Rotational levels of ¹⁹⁷Au²⁷Al up to J = 80

For the ¹Σ⁺ state of ¹⁹⁷Au²⁷Al, let ρ = r/(2.357 Å) > 0 be the scaled bond length and z = 1 − 1/ρ. At rotational quantum number J, in cm⁻¹,

H_J = 0.1279(−d²/dρ² + J(J + 1)/ρ²) + V, V = 215500z² − 245000z³ − 156000z⁴ − 932000z⁵ + 11000000z⁶.

The constant B = 0.1279 belongs to the reduced mass 23.731 u. V was fitted to CCSD(T)/def2-TZVPP energies from 2.14 to 2.75 Å (rms error 1 cm⁻¹ about its unrounded minimum) and made to keep a single well outside that range; the rounded numbers define H_J.

Bound the lowest eigenvalue E(J) for J ≤ 80, and the rotational constant B₀ = 0.1279⟨1/ρ²⟩ of the J = 0 state. All claims are about this model, not about experiment.

Bounds, including the coefficients of linear ones, the range of B₀'s percentage change and any figure marked "at least", are rounded outwards (lower ones down, upper ones up). Gaps and percentages come from the printed numbers.

By Sturm's theorem V ≥ 169850z² for all z < 1. The right side is Kratzer's potential, 169850/ρ² − 339700/ρ + 169850. Its 1/ρ² term joins the centrifugal one, leaving a Coulomb problem at any J. With g = 169850/0.1279 = 1327990.62 and n = ½ + √(g + (J + ½)²),

E(J) ≥ 169850·(1 − g/n²).

At J = 0, n = 1152.884861 and E ≥ 147.3; at J = 80, n = 1155.693000 and E ≥ 971.0. The curve 169000z², also under V and with its own g = 1321344.80, gives a lower bound β on the next level when n is raised by 1.

Trial functions ρ^p exp(−bρ) have rational moments. For J = 0 take p = 1296.9 and b = 1295, so that (2593.8 − k)⟨zᵏ⁺¹⟩ = (3.8 − 2k)⟨zᵏ⟩ + k⟨zᵏ⁻¹⟩ and ⟨z⟩ = 0.00147, ⟨z²⟩ = 0.000386701, ⟨z³⟩ = 1.101×10⁻⁶, ⟨z⁴⟩ = 4.47×10⁻⁷, ⟨z⁵⟩ = 9.75×10⁻¹⁰ and ⟨z⁶⟩ = 8.61×10⁻¹⁰. The kinetic energy is 0.1279·1295²/2592.8 = 82.7258 and ⟨V⟩ = 83.3340 − 0.2697 − 0.0697 − 0.0009 + 0.0095. The sum ε, rounded up below, is an upper bound, and with the variance σ² Temple's lower bound is ε − σ²/(β − ε).

J | Kratzer's bound | p | b | ε | σ² | β | Temple's bound
0 | 147.3 | 1296.9 | 1295 | 165.729 | 21.3 | 440.2 | 165.651
20 | 200.9 | 1296.2 | 1294 | 219.301 | 21.3 | 493.7 | 219.222
40 | 356.5 | 1295.1 | 1292 | 374.760 | 21.3 | 648.9 | 374.682
60 | 613.5 | 1294.7 | 1290 | 631.663 | 21.2 | 905.2 | 631.585
80 | 971.0 | 1290.84 | 1284 | 989.271 | 21.3 | 1261.7 | 989.192

At J = 80 the gap between the bounds, relative to the rotational energy 823.5, is 2.2% with Kratzer's curve (200 ms) and 0.0096% with Temple's (70 ms, given β). Mixing in the powers ρ^(p−2) to ρ^(p+2) gives [989.249082, 989.249108], or 3.2×10⁻⁶% (5 ms, given β, p and b), and with ρ^(p−4) to ρ^(p+4) the gap is 1.2×10⁻⁷% (7 ms). Those nine functions give 165.707388 ≤ E(0) ≤ 165.707389, 219.278684 ≤ E(20) ≤ 219.278685, 374.738432 ≤ E(40) ≤ 374.738433, 631.641249 ≤ E(60) ≤ 631.641250 and 989.249104 ≤ E(80) ≤ 989.249105.

H_J is linear in λ = J(J + 1), so E is a minimum of linear functions and concave in λ. It lies above the chord from λ = 0 to 6480, and below the line given by the J = 0 trial function, whose ⟨1/ρ²⟩ is 2590²/(2593.8·2592.8). For all 81 values of J at once,

165.707 + 0.127089λ ≤ E(J) ≤ 165.729 + 0.127575λ.

At J = 40 (λ = 1640) this reads 374.13296 ≤ E ≤ 374.952. The chord loses 0.61 there, against 18 for Kratzer's curve.

B₀ is the slope at λ = 0, so it lies between the slopes of the chords on either side. The operator is just as well defined for the unphysical λ = ±¼. Thirteen functions give E ≥ 165.6754930107 at λ = −¼, E ≤ 165.7073886733 at 0 and E ≥ 165.7392843261 at ¼, so 0.127582611 ≤ B₀ ≤ 0.127582651. Zero-point motion thus changes the rotational constant of ¹⁹⁷Au²⁷Al by −0.2482% to −0.2481%. Dunham's first-order estimate, with ω = 2√(0.1279·215500) and a₁ = −245000/215500 − 2, is B + 3B²(1 + a₁)/ω = 0.12758417, too high by at least 1.5×10⁻⁶.

Concavity also makes the rigid rotor E(0) + B₀λ an upper bound. Its certified excess, beside the usual centrifugal estimate (0.1279²/215500)λ², is:

J | excess | estimate
20 | [0.013399, 0.013419] | 0.01339036
40 | [0.204437, 0.204505] | 0.204165
60 | [1.01849, 1.01865] | 1.01685
80 | [3.19360, 3.19387] | 3.18745

At J = 80 the estimate is too low by at least 0.0061.

Gaps and ratios use the printed bounds unless stated. Intermediate decimals and uncertified values are each rounded from full precision.